Raising a lower bound one operator at a time: the out-of-plane π and unpaired electrons of the triplet [N]N=O

The triplet N₂O (SMILES [N]N=O, with its heavy atoms numbered from the left). It lies in the xy plane. Bond lengths in Å: N1–N2 1.20; N2–O 1.23. We keep 6 electrons in 5 localized ROHF/def2-SVP orbitals of the triplet, and freeze the other 16. Filled in the mean field: 1 = pz(O), 2 = πz(N1–N2). Half filled: 3 = π*(N2–O), 4 = p(N1). Empty: 5 = πz*(N1–N2).

Let a_p and b_p remove an up and a down electron from orbital p, and E_pq = a_p†a_q + b_p†b_q. Then H = Σ h_pq E_pq + ½ Σ (pq|rs) (E_pq E_rs − δ_qr E_ps) is defined by these rounded integrals, with h_pq = h_qp and (pq|rs) = (qp|rs) = (rs|pq). Any others are set to zero. That can drop small repulsion integrals, apart from their mean field, which we add to h. With that and the rounding, this H is only a model of the active space. Energies are in millihartree.
h11 = −2929, h22 = −2581, h33 = −2860, h44 = −2338, h55 = −2282, h12 = −129, h15 = −72, h25 = 106, h34 = −68
(11|11) = 748, (11|22) = 316, (11|33) = 659, (11|44) = 285, (11|55) = 368, (22|22) = 554, (22|33) = 328, (22|44) = 499, (22|55) = 545, (33|33) = 714, (33|44) = 300, (33|55) = 374, (44|44) = 628, (44|55) = 495, (55|55) = 567
(12|12) = 13, (13|13) = 33, (14|14) = 4, (15|15) = 53, (23|23) = 4, (24|24) = 19, (25|25) = 167, (34|34) = 10, (35|35) = 8, (45|45) = 20
(11|12) = 18, (11|15) = 117, (11|25) = −67, (11|34) = 16, (22|15) = −62, (22|25) = 2, (22|34) = −5, (33|12) = 16, (33|15) = 92, (33|25) = −70, (33|34) = 14, (44|12) = −26, (44|15) = −54, (44|25) = 100, (44|34) = 10, (55|12) = 5, (55|15) = −51, (55|25) = −20, (55|34) = −8
(12|25) = −42, (12|34) = −4, (13|14) = 2, (13|35) = 9, (14|24) = −3, (14|45) = −4, (15|25) = −11, (15|34) = 7, (23|35) = −3, (23|45) = 4, (24|35) = 4, (24|45) = 12, (25|34) = 19, (35|45) = −4

E₀ is the lowest energy of this finite-basis H for N↑ = 4 up and N↓ = 2 down electrons. Write u_p = a_p†a_p and d_p = b_p†b_p for the occupations. ⟨H⟩ is linear in the moments, the expectation values of normal-ordered products, which make up the reduced density matrices (RDMs). As H is real, we can take the state to be real, so that a product and its adjoint have the same moment. Minimizing ⟨H⟩ over all values of the moments that meet a chosen set of necessary conditions is a semidefinite program, and gives a lower bound (the variational 2-RDM method, or bootstrap).

The N-representability conditions that we impose are:
- Sum rules: ⟨(N↑ − 4)X⟩ = ⟨(N↓ − 2)X⟩ = 0, where X is 1, a_p†a_q or b_p†b_q.
- Box bounds: a product of occupations has a moment between 0 and 1, and any other moment is within ±0.5.
- ⟨A†A⟩ ≥ 0 for each single operator A that is a product of one or two creators or annihilators.
- The square O†O has ⟨O†O⟩ ≥ 0 for every real combination O of the operators in a chosen basis, so that their moment matrix ⟨A†B⟩ is positive semidefinite. It has a block for each way of changing N↑ and N↓: a†a (with b†b and 1), a†b, b†a, aa, ba, bb, a†a†, a†b†, b†b†, a, b, a† and b†. Complete blocks give the P (pair), Q (hole pair) and G (particle–hole) conditions.

This H is small enough to diagonalize, so we do that first. To make a trial state, we take the main kets of the exact lowest state, and optimize and round their amplitudes. This trial state, which we don't normalize, gives an upper bound. In its kets, pq creates the singlet pair a_p†b_q† + a_q†b_p†, pp creates a_p†b_p†, and a lone p creates a_p†.
ψ = 50|11 22 3 4⟩ − 10|11 55 3 4⟩ − 2|11 45 2 3⟩ − 2|12 55 3 4⟩ − 2|22 55 3 4⟩ − |22 34 1 5⟩
Its energy is U ≈ −9943.932, and its correlation energy, counted from its first ket, is 38. The orbitals hold 1.99, 1.92, 1.00, 1.00 and 0.09 electrons. By the gap we mean U minus the lower bound, and by a gain or loss a rise or fall of the lower bound. We also solve with complete blocks beforehand, and use that bound and E₀ to judge our progress and decide when to stop.

We start from the 133 operators that come nearest to annihilating ψ, and add 8 by a quick search that, after each solve, takes the candidate with the highest estimated gain per operator. That gives this basis:
Block a†a: all but the constant, u1, u2, u3, a5†a1, a5†a2, a5†a3, a5†a4, d2, b3†b1, b3†b2, b4†b1, b4†b2 and b5†b1
Block a†b: all but a2†b1
Block b†a: b1†a1, b1†a2, b1†a3, b1†a4, b1†a5, b2†a1, b2†a2, b2†a3, b2†a4, b2†a5, b3†a5, b4†a5, b5†a5
Block aa: a5a1, a5a2, a5a3, a5a4
Block ba: all but b1a1, b2a1, b1a2, b2a2, b1a3, b2a3, b1a4 and b2a4
Block bb: all but b2b1 and b5b1
Block a†b†: all but a2†b3†, a2†b4†, a5†b3† and a5†b4†
Block b†b†: all but b3†b4†, b3†b5† and b4†b5†
Block a: a5
Block b: b3, b4, b5
Block a†: all but a5†
Block b†: b1†, b2†
The bound is then −9955.50.

At each step we look for single operators or small groups that would rule out the current minimizer, and shortlist them, mainly by cheap estimates that use ψ. We try each candidate by solving again, and keep the one that raises the bound most per operator. Those that we show or work through are picked afterwards: the winner, and a sample that favours large gains and violations. Choices are made before rounding, and ties or very near ties are broken arbitrarily. Gains, losses and computed bounds follow from the rounded gaps, so a very small gain or loss shows as zero. Moments, matrix entries, weights and other diagnostics are each rounded from unrounded values, so they can disagree in the last digits, or show as zero when small. Numbers are computed in floating point unless they are called proved. Proved bounds are rounded outwards, and the windows between them come from the printed numbers, as do percentages. By the minimizer we mean the optimal moments, taken near their analytic centre if they aren't unique.

The dual solution is a certificate: it writes ⟨H⟩ as the bound plus nonnegative terms, such as weighted squares. A term's slack is its value in ψ, so the slacks add up to the gap and show where the bound, or ψ, falls short. In a tight certificate, an operator's square can therefore have a large weight only if the operator nearly annihilates ψ. A certificate's split into squares isn't unique, so squares that we quote in different places can come from different splits.

Step 1. The gap is 11.57. We try 32 candidates, and show 10.
Slack in each block or other part of the certificate, leaving out any that rounds to zero: single operators 0.9, a†a 4.8, a†b 4.7, ba 0.3, bb 0.3, a†b† 0.6.
Terms with most slack, taking at most one from each block: the square of a1†b5 − 0.93 a2†b5 + 0.37 a3†b3 + 0.32 a5†b2 + … with weight 100 has 3.8; the square of a2†a5 − 0.52 d1 + 0.51 u4 + 0.42 a2†a1 + … with weight 175 has 2.9; the square of a2†b1 with weight 24 has 0.9.
(a) The minimizer has ⟨u2d3⟩ = 0.22 (0.00 in ψ) and ⟨d1⟩ = 0.80 (1.00 in ψ). For A = u2, B = b1†b5, C = d1 and D = d3,
⟨A†A⟩ = ⟨u2⟩ = 0.920
⟨A†B⟩ = ⟨u2b1†b5⟩ = 0.050, ⟨B†B⟩ = ⟨d5⟩ − ⟨d1d5⟩ = 0.037
⟨A†C⟩ = ⟨u2d1⟩ = 0.804, ⟨B†C⟩ = ⟨b1†b5⟩ = 0.010, ⟨C†C⟩ = ⟨d1⟩ = 0.80
⟨A†D⟩ = ⟨u2d3⟩ = 0.220, ⟨B†D⟩ = ⟨d3b1†b5⟩ = −0.037, ⟨C†D⟩ = ⟨d1d3⟩ = 0.050, ⟨D†D⟩ = ⟨d3⟩ = 0.23
So O = A − B − 0.9C − 0.8D has ⟨O†O⟩ = −0.12, against 0.045 in ψ.
Adding u2 gains 7.69.
(b) The minimizer has ⟨d3⟩ = 0.23 (0.00 in ψ). For A = b1†b3†, B = b1†b4† and C = b3†b5†,
⟨A†A⟩ = 1 − ⟨d1⟩ − ⟨d3⟩ + ⟨d1d3⟩ = 0.0127
⟨A†B⟩ = −⟨b3†b4⟩ + ⟨d1b3†b4⟩ = −0.0422, ⟨B†B⟩ = 1 − ⟨d1⟩ − ⟨d4⟩ + ⟨d1d4⟩ = 0.182
⟨A†C⟩ = ⟨b1†b5⟩ − ⟨d3b1†b5⟩ = 0.047, ⟨B†C⟩ = ⟨b1†b4†b5b3⟩ = 0.035, ⟨C†C⟩ = 1 − ⟨d3⟩ − ⟨d5⟩ + ⟨d3d5⟩ = 0.74
So O = A + 0.25B − 0.07C has ⟨O†O⟩ = −0.0012, against 0.0083 in ψ.
Adding b3†b5† gains 0.30.
Gains from other candidates: u1 → 0.72; a5†a2 → 2.10; b3†b1 → 1.34; b2b1 and b5b1 → 0.46; a1†a2† and a2†a5† → 3.73; a1†a3† and a3†a5† → 4.67; a1†a4† and a4†a5† → 1.19; a5†b3† → 2.20.
We keep u2, which counts the up electrons in πz(N1–N2). To see why u2 and d1 go together, note that u2|11 22 3 4⟩ = d1|11 22 3 4⟩. So this ket of ψ is annihilated by u2 − d1. Its square averages to 0.040 in ψ, against 1.0 for u2 alone. The new certificate has u2 in the square of d1 + 0.91 d3 + 0.69 a1†a5 − 0.48 u2 + 0.35 b1†b5 + …, with weight 221, and its cross terms with u2 supply −75 of the coefficient −124 of ⟨u2b1†b5⟩ in ⟨H⟩.

In tables, O combines the new operators, and perhaps some already in the basis, so that its square has a negative average at the minimizer.

Step 2. The gap is 3.88. We try 28 candidates, and show 7.
The minimizer has ⟨d2⟩ = 0.927 (0.957 in ψ) and ⟨d1⟩ = 0.94 (1.00 in ψ). For A = a1†b2, B = a2†b1 and C = a2†b2,
⟨A†A⟩ = ⟨d2⟩ − ⟨u1d2⟩ = 0.0016
⟨A†B⟩ = −⟨a1†b1†b2a2⟩ = −0.0105, ⟨B†B⟩ = ⟨d1⟩ − ⟨u2d1⟩ = 0.026
⟨A†C⟩ = −⟨d2a1†a2⟩ = −0.0026, ⟨B†C⟩ = ⟨b1†b2⟩ − ⟨u2b1†b2⟩ = 0.0127, ⟨C†C⟩ = ⟨d2⟩ − ⟨u2d2⟩ = 0.005
So O = A + 0.7B − 0.7C has ⟨O†O⟩ = −0.0067, against 0.0049 in ψ.
Adding a2†b1 gains 0.73.
Other candidates:
add | O | ⟨O†O⟩ | in ψ | gain
1 | u2 + u4 − 0.9 a1†a5 + 0.8 d4 + 0.8 d5 − 2 | −0.0025 | 0.0093 | 0.82
a5†a2 | b2†b5 − 0.4 d1 + 0.2 u2 + 0.2 u4 + 0.2 a5†a2 | −0.0063 | 0.0045 | 0.81
b3†b1 | a3†a5 − 0.6 a3†a1 + 0.1 b3†b1 | −0.0060 | 0.0067 | 0.25
b5†b1 | (no short one found with round coefficients and a sizeable violation) | – | – | 1.20
a1†a4†, a4†a5† | a1†a4† + a4†a5† | −0.0086 | 0 | 0.22
a5†b3† | a3†b1† + 0.1 a5†b3† | −0.0083 | 0.0061 | 0.52
We keep b5†b1, which moves an electron from pz(O) to πz*(N1–N2).

Step 3. The gap is 2.681. We try 24 candidates, and show 10.
Slack by part: a†a 1.29, a†b 0.95, a†b† 0.44.
Terms with most slack: the square of d1 + 0.94 d3 + 0.66 a1†a5 − 0.65 u4 + … with weight 267 has 0.8; the square of a1†b5 − 0.51 a5†b5 + 0.45 a3†b3 − 0.36 a2†b5 + … with weight 170 has 0.6; the square of a1†b3† + 0.53 a3†b5† − 0.2 a4†b5† + 0.2 a1†b4† + … with weight 137 has 0.33.
The minimizer has ⟨u5⟩ = 0.070 (0.045 in ψ) and ⟨u1u3⟩ = 0.984 (0.997 in ψ). For A = a1†a3† and B = a3†a5†,
⟨A†A⟩ = 1 − ⟨u1⟩ − ⟨u3⟩ + ⟨u1u3⟩ = 0
⟨A†B⟩ = ⟨a1†a5⟩ − ⟨u3a1†a5⟩ = 0.007, ⟨B†B⟩ = 1 − ⟨u3⟩ − ⟨u5⟩ + ⟨u3u5⟩ = 0
So O = A − B has ⟨O†O⟩ = −0.014, against 0 in ψ.
Adding a1†a3† and a3†a5† gains 0.505.
Other candidates:
add | O | ⟨O†O⟩ | in ψ | gain
1 | u2 + 0.9 u4 + 0.9 d5 − 0.8 a1†a5 + 0.8 d4 − 1.9 | −0.0023 | 0.0083 | 0.674
u3 | a1†a5 − 0.52 u4 + 0.5 u3 + 0.4 a1†a2 + 0.2 a2†a5 + 0.04 b5†b1 | −0.0034 | 0.0014 | 0.717
a5†a2 | b2†b5 − 0.35 d1 + 0.2 u4 + 0.2 a5†a2 + 0.14 u2 | −0.0038 | 0.0047 | 0.514
a5†a3 | b1†b3 + 0.8 b2†b3 + 0.6 b2†b4 − 0.4 b5†b3 − 0.3 b5†b4 + 0.1 a5†a3 | −0.0026 | 0.0069 | 0.048
d2 | d1 − 0.9 u2 + 0.9 d3 − 0.83 u4 + 0.8 a1†a5 + 0.75 d2 | −0.0026 | 0.0083 | 0.674
b3†b1 | a3†a5 − 0.6 a3†a1 + 0.1 b3†b1 | −0.0045 | 0.0067 | 0.224
a2†b1 | a1†b2 − 0.8 a4†b3 + 0.5 a4†b4 + 0.4 a2†b1 | −0.0062 | 0.0020 | 0.549
a2†b4† | a4†b5† − 0.6 a1†b3† + 0.5 a2†b4† − 0.2 a4†b1† | −0.00091 | 0.0045 | 0.039
a5†b3† | a3†b1† + 0.1 a5†b3† | −0.0072 | 0.0061 | 0.536
We keep u3, which counts the up electrons in π*(N2–O).

Step 4. The gap is 1.964. We try 23 candidates, and show 8.
Slack by part: a†a 0.82, a†b 0.72, bb 0.01, a†b† 0.41.
Terms with most slack: the square of d3 + 0.98 d1 − 0.8 u4 + 0.66 a1†a5 + … with weight 200 has 0.6; the square of a1†b5 − 0.83 a5†b5 + 0.63 a2†b2 − 0.56 a4†b4 + … with weight 110 has 0.5; the square of a1†b3† + 0.76 a3†b5† − 0.23 a4†b5† + 0.19 a1†b4† + … with weight 145 has 0.31.
(a) The minimizer has ⟨u4d3⟩ = 0.031 (0.000 in ψ) and ⟨d2⟩ = 0.942 (0.957 in ψ). For A = a1†b2, B = a4†b3, C = a2†b1 and D = a2†b5,
⟨A†A⟩ = ⟨d2⟩ − ⟨u1d2⟩ = 0.0011
⟨A†B⟩ = −⟨a1†b3†b2a4⟩ = 0.0001, ⟨B†B⟩ = ⟨d3⟩ − ⟨u4d3⟩ = 0.0017
⟨A†C⟩ = −⟨a1†b1†b2a2⟩ = −0.0087, ⟨B†C⟩ = −⟨a2†b3†b1a4⟩ = 0.0055, ⟨C†C⟩ = ⟨d1⟩ − ⟨u2d1⟩ = 0.037
⟨A†D⟩ = −⟨a1†b5†b2a2⟩ = −0.0019, ⟨B†D⟩ = −⟨a2†b3†b5a4⟩ = 0.008, ⟨C†D⟩ = ⟨b1†b5⟩ − ⟨u2b1†b5⟩ = −0.003, ⟨D†D⟩ = ⟨d5⟩ − ⟨u2d5⟩ = 0.041
So O = A − 0.9B + 0.4C + 0.2D has ⟨O†O⟩ = −0.0052, against 0.0031 in ψ.
Adding a2†b1 gains 0.351.
(b) The minimizer has ⟨u2u4⟩ = 0.949 (0.958 in ψ) and ⟨u1u3⟩ = 0.990 (0.997 in ψ). For A = a1†a3†, B = a2†a4† and C = a1†a4†,
⟨A†A⟩ = 1 − ⟨u1⟩ − ⟨u3⟩ + ⟨u1u3⟩ = 0
⟨A†B⟩ = ⟨a1†a3†a4a2⟩ = 0.0026, ⟨B†B⟩ = 1 − ⟨u2⟩ − ⟨u4⟩ + ⟨u2u4⟩ = 0
⟨A†C⟩ = −⟨a3†a4⟩ + ⟨u1a3†a4⟩ = −0.0020, ⟨B†C⟩ = −⟨a1†a2⟩ + ⟨u4a1†a2⟩ = 0.0010, ⟨C†C⟩ = 1 − ⟨u1⟩ − ⟨u4⟩ + ⟨u1u4⟩ = 0
So O = A − 0.9B + 0.8C has ⟨O†O⟩ = −0.0093, against 0 in ψ.
Adding a1†a3†, a1†a4† and a2†a4† gains 0.099.
Gains from other candidates: u1 → 0.047; a5†a2 → 0.285; b3†b1 → 0.029; a5†b3† → 0.227; a5†b3† and a5†b4† → 0.371; a5†b4† → 0.141.
We keep a2†b1, which moves an electron from pz(O) to πz(N1–N2) and flips its spin.

Step 5. The gap is 1.613. We try 21 candidates, and show 9.
(a) The minimizer has ⟨u3u5⟩ = 0.054 (0.045 in ψ) and ⟨a3†b1†b3a5⟩ = −0.053 (−0.019 in ψ; coefficient 18 in ⟨H⟩). For A = a3†a5, B = a4†a5, C = a3†a2 and D = b3†b1,
⟨A†A⟩ = ⟨u5⟩ − ⟨u3u5⟩ = 0.00363
⟨A†B⟩ = −⟨u5a3†a4⟩ = −0.00315, ⟨B†B⟩ = ⟨u5⟩ − ⟨u4u5⟩ = 0.0072
⟨A†C⟩ = ⟨a2†a5⟩ − ⟨u3a2†a5⟩ = 0.00061, ⟨B†C⟩ = ⟨a2†a4†a5a3⟩ = 0.0003, ⟨C†C⟩ = ⟨u2⟩ − ⟨u2u3⟩ = 0.0036
⟨A†D⟩ = ⟨a3†b1†b3a5⟩ = −0.0529, ⟨B†D⟩ = ⟨a4†b1†b3a5⟩ = 0.0104, ⟨C†D⟩ = ⟨a2†b3†b1a3⟩ = 0.001, ⟨D†D⟩ = ⟨d1⟩ − ⟨d1d3⟩ = 0.97
So O = A + 0.4B − 0.2C + 0.05D has ⟨O†O⟩ = −0.00036, against 0.0013 in ψ.
Adding b3†b1 gains 0.042.
(b) The minimizer has ⟨u3d1⟩ = 0.973 (0.996 in ψ). For A = a3†b1† and B = a5†b3†,
⟨A†A⟩ = 1 − ⟨u3⟩ − ⟨d1⟩ + ⟨u3d1⟩ = 0.0004
⟨A†B⟩ = ⟨a3†b1†b3a5⟩ = −0.053, ⟨B†B⟩ = 1 − ⟨u5⟩ − ⟨d3⟩ + ⟨u5d3⟩ = 0.93
So O = A + 0.06B has ⟨O†O⟩ = −0.0026, against 0.0015 in ψ.
Adding a5†b3† gains 0.284.
(c) The minimizer has ⟨u5⟩ = 0.058 (0.045 in ψ). For A = a3†a5† and B = a4†a5†,
⟨A†A⟩ = 1 − ⟨u3⟩ − ⟨u5⟩ + ⟨u3u5⟩ = 0
⟨A†B⟩ = −⟨a3†a4⟩ + ⟨u5a3†a4⟩ = 0.0018, ⟨B†B⟩ = 1 − ⟨u4⟩ − ⟨u5⟩ + ⟨u4u5⟩ = 0
So O = A − B has ⟨O†O⟩ = −0.0036, against 0 in ψ.
Adding a3†a5† and a4†a5† gains 0.041.
Gains from other candidates: a5†a2 → 0.124; a5†a3 → 0.005; a5†a4 → 0.111; a1†a3†, a1†a4† and a2†a3† → 0.057; a1†a3†, a1†a4† and a2†a4† → 0.092; a1†a4† and a2†a4† → 0.044.
We keep a5†b3†, which puts a pair into π*(N2–O) and πz*(N1–N2). Note that a3†b1†|22 34 1 5⟩ = a5†b3†|11 22 3 4⟩. These kets have amplitudes −1 and 50 in ψ, so they cancel in a3†b1† + 0.02 a5†b3†. Its square averages to 0.0000006 in ψ, against 0.00038 for a3†b1† alone. The new certificate has a5†b3† in the square of a3†b1† + 0.21 a4†b1† + 0.17 a4†b2† + 0.04 a5†b3† + …, with weight 160, and its cross terms with a5†b3† supply 13 of the coefficient 18 of ⟨a3†b1†b3a5⟩ in ⟨H⟩.

Step 6. The gap is 1.329. We try 20 candidates, and show 5.
Terms with most slack: the square of d3 + 0.99 d1 − 0.79 u4 + 0.73 a1†a5 + … with weight 174 has 0.42; the square of a4†b4 + 0.97 a5†b5 + 0.76 a3†b4 − 0.75 a2†b2 + … with weight 46 has 0.36.
add | O | ⟨O†O⟩ | in ψ | gain
a5†a1 | (no short one found with round coefficients and a sizeable violation) | – | – | 0.102
a5†a4 | b2†b4 + 0.7 b2†b3 + 0.5 b1†b3 − 0.4 b5†b3 + 0.1 a5†a4 | −0.0023 | 0.0036 | 0.050
b4†b2 | a4†a5 + 0.9 a3†a5 + 0.07 b4†b2 | −0.0012 | 0.0016 | 0.037
a1†a3†, a1†a4†, a3†a5† | a1†a3† + 0.9 a1†a4† − 0.5 a3†a5† | −0.0039 | 0 | 0.131
a5†b4† | a4†b2† + 0.07 a5†b4† + 0.03 a5†b3† | −0.0018 | 0.0017 | 0.071
We keep a5†a1, which moves an electron from pz(O) to πz*(N1–N2). Note that b1†b5|22 55 3 4⟩ = a5†a1|11 22 3 4⟩. These kets have amplitudes −2 and 50 in ψ, so they cancel in b1†b5 + 0.04 a5†a1. Its square averages to 0.0015 in ψ, against 0.0031 for b1†b5 alone.

Step 7. The gap is 1.227. We try 19 candidates, and show 7.
add | O | ⟨O†O⟩ | in ψ | gain
a5†a2 | b2†b5 + 0.22 u4 + 0.2 a5†a2 − 0.2 d1 + 0.2 b3†b4 − 0.04 a5†a1 | −0.00078 | 0.00083 | 0.134
a5†a4 | b2†b4 + 0.6 b2†b3 + 0.5 b1†b3 − 0.4 b5†b3 + 0.1 a5†a4 | −0.0018 | 0.0036 | 0.044
b4†b2 | a4†a5 + 0.9 a3†a5 + 0.07 b4†b2 | −0.0012 | 0.0016 | 0.034
a1†a3†, a1†a4† | a1†a3† + a1†a4† | −0.0031 | 0 | 0.046
a1†a3†, a1†a4†, a3†a5† | a1†a3† + 0.9 a1†a4† − 0.5 a3†a5† | −0.0037 | 0 | 0.110
a1†a3†, a3†a5† | a1†a3† − a3†a5† | −0.0013 | 0 | 0.044
a5†b4† | a4†b2† + 0.07 a5†b4† + 0.03 a5†b3† | −0.0020 | 0.0017 | 0.084
We keep a5†a2, which moves an electron from πz(N1–N2) to πz*(N1–N2). Note that b2†b5|11 55 3 4⟩ = a5†a2|11 22 3 4⟩. These kets have amplitudes −10 and 50 in ψ, so they cancel in b2†b5 + 0.2 a5†a2. Its square averages to 0.0031 in ψ, against 0.041 for b2†b5 alone.

With 7 operators added, the bound is −9945.025 and the gap is 1.093. We stop here, because little is left to gain in this way.

Gains from completing one block: a†a → 0.121; b†a → 0.000; aa → 0.000; ba → 0.000; bb → 0.000; a†a† → 0.177; a†b† → 0.051; b†b† → 0.000.
Completing every block, which gives all of P, Q and G, would leave a gap of 0.779. Adding the T1 and T2 conditions as well, ⟨O†O + OO†⟩ ≥ 0 for every cubic O, would leave 0.567.

To see which of the first 6 choices still matter, we take each out of the final basis in turn:
operators | gain when added | loss if removed now
u2 | 7.69 | 1.568
b5†b1 | 1.20 | 0.433
u3 | 0.717 | 0.189
a2†b1 | 0.351 | 0.139
a5†b3† | 0.284 | 0.237
a5†a1 | 0.102 | 0.148

A cheaper search takes the candidate with the highest score per operator at each step, without trying the others. Let −v be the lowest eigenvalue that the candidate's block would have at the minimizer, and s the average in ψ of that eigenvector's square. From the same start, each score picks up to 7 operators, and stops sooner if it finds no candidate that fits. These are its picks, and the gap after each:
By the violation v: u2 → 3.88; a5†a2 → 3.07; a5†b3† → 2.701; a2†b1 → 2.178; u3 → 1.831; b5†b1 → 1.241; a5†b4† → 1.193.
By the relative violation v/(v + s): u2 → 3.88; u3 → 2.947; a2†b1 → 2.399; b5†b1 → 1.613; a5†b4† → 1.521; a5†a2 → 1.434; a5†a1 → 1.288.
By their product v²/(v + s): u2 → 3.88; a5†a2 → 3.07; a2†b1 → 2.734; a5†b3† → 2.178; a1†a3† and a3†a5† → 1.659; a4†a5† → 1.628.
The search above left 1.093 after 7 operators.

The sum-of-squares certificate for the conditions that we chose, rounded to rational numbers and verified in exact arithmetic, proves E₀ ≥ −9945.025. These are some of its main squares:
weight | operator | slack
517 | a1†b5 − 0.2 a1†b1 + 0.08 a1†b2 + 0.06 a3†b3 + … | 0.02
305 | a2†b2† + 0.27 a1†b2† + 0.23 a1†b1† + 0.21 a5†b5† + … | 0.005
274 | a2†b5 − 0.2 a5†b2 − 0.18 a2†b2 + 0.14 a5†b5 + … | 0.02
207 | d3 + 0.95 d1 − 0.7 u4 − 0.58 a2†a5 + … | 0.34
113 | a2†a5 + 0.46 b2†b5 + 0.36 a1†a5 + 0.34 b1†b5 + … | 0.06
31 | d4 + 0.83 b2†b5 + 0.78 a3†a4 + 0.65 u4 + … | 0.02
Since a1†b5 puts an electron into the nearly full pz(O), it nearly annihilates ψ, and its square averages to only 0.0031 there.

With the trial state, we have proved −9945.025 ≤ E₀ ≤ −9943.931, a window of 1.094, or 2.9% of ψ's correlation energy. Our earlier diagonalization gave E₀ ≈ −9944.499, so the lower bound is off by 0.526 and the upper by 0.568.